Stretching zero-point energy of AuCN

Consider the 2 bonds of AuCN, leaving out all other motion: 1 is C–Au (1.932 Å, a = 1.64 Å⁻¹); 2 is C–N (1.156 Å, a = 2.17 Å⁻¹). With Δrᵢ a bond's extension and aᵢ its Morse parameter, let xᵢ = aᵢΔrᵢ ∈ ℝ, pᵢ = −i∂/∂xᵢ and yᵢ = 1 − exp(−xᵢ). Wilson's kinetic matrix and B3LYP/def2-TZVPP force constants, rounded and without couplings under 0.4%, give symmetric matrices g and f. In cm⁻¹, H = p·gp + y·fy, with

p·gp = 4.01p₁² + 12.3p₂² − 10p₁p₂,
y·fy = 27800y₁² + 101000y₂² + 2300y₁y₂.

Bound its lowest eigenvalue E. All claims are about this model, not about experiment.

Bounds, including any figure marked "at least" or "at most", are rounded outwards (lower ones down, upper ones up); within lower bounds, ε and d·η/2 are rounded up, and the bonds' energies down, while the full N is shrunk slightly. The percentages below come from the printed numbers.

Uncoupled, each bond would be a Morse oscillator with energy √(gᵢᵢfᵢᵢ) − gᵢᵢ/4, in all 332.881 + 1111.510 = 1444.391. Since |2gᵢⱼpᵢpⱼ| ≤ ε(gᵢᵢpᵢ² + gⱼⱼpⱼ²) for ε = |gᵢⱼ|/√(gᵢᵢgⱼⱼ), and likewise for f, paying for the cross terms leaves the shares (0.288, 0.288) of the gᵢᵢ and (0.978, 0.978) of the fᵢᵢ. So E ≥ 176.9 + 590.64 = 767.54, and with one quantum in bond 1 the next level is at least 1119.63.

Completing a square with any vector field F(x) gives p·gp ≥ div F − F·g⁻¹F. Take F = N(y − η) for a matrix N with diagonal d, so that div F = Σdᵢ(1 − yᵢ), and put η = f⁻¹d/2. What remains is a quadratic form, and

E ≥ tr N − d·η/2 whenever f − Nᵀg⁻¹N ⪰ 0.

For N = diag(110.2, 738) that matrix has the pivots 21700, 17.1, and E ≥ 848.2 − 1.45. The choice N = √(gf) makes the matrix vanish. Its trace is half the sum of the harmonic frequencies 460.2, 2271.0, which before their rounding is at least 1365.58. It has d = (268.75, 1096.84) and η = (0.00461, 0.00538), whose unrounded values give d·η/2 ≤ 3.57. A rounded version that passes the test exactly is N = [268.74, −366.42; −91.43, 1096.82], which gives 1361.99.

From above, take the product of exp(−bᵢ(1 − mᵢ)xᵢ + bᵢyᵢ), with b = (83.26, 90.62) and means ⟨y⟩ = m = (0.00578, 0.00545). Its energy is 720.25 (kinetic) + 720.22 (variances) + 4.00 (m·fm). Ritz's method multiplies it by polynomials in y. Each distance below is to the best opposite bound, 1362.01 or 1362.14, relative to the anharmonic correction 3.57.

method | bound | distance | time
N diagonal | ≥ 846.75 | 14400% | 20 ms
N full (4 entries) | ≥ 1362.01 | 3.6% | 2 ms
degree 0 (1 function) | ≤ 1444.5 | 2310% | 10 ms
degree 2 (6 functions) | ≤ 1369.7 | 215% | 10 ms
degree 4 (15 functions) | ≤ 1362.99 | 27% | 10 ms
degree 6 (28 functions) | ≤ 1362.25 | 6.7% | 10 ms
degree 8 (45 functions) | ≤ 1362.16 | 4.2% | 10 ms
degree 12 (91 functions) | ≤ 1362.14 | 3.6% | 20 ms

Temple's inequality cannot start, since 1119.63 is 243 below the trial energy. So 1362.01 ≤ E ≤ 1362.14 for AuCN, and the uncoupled value is too high by at least 82.

Relative to the diagonal, bonds 1 and 2 are coupled by −0.712 in g and 0.022 in f, and their y's have correlation −0.361 in the Ritz state. Ignoring it costs at most 520 from below (N diagonal) and at most 83 from above (a product).

Gaps and ratios use the printed bounds unless stated. Intermediate decimals and uncertified values are each rounded from full precision. The final lower bound is that of the full N, kept to eight decimals. The rounded N that is printed proves less.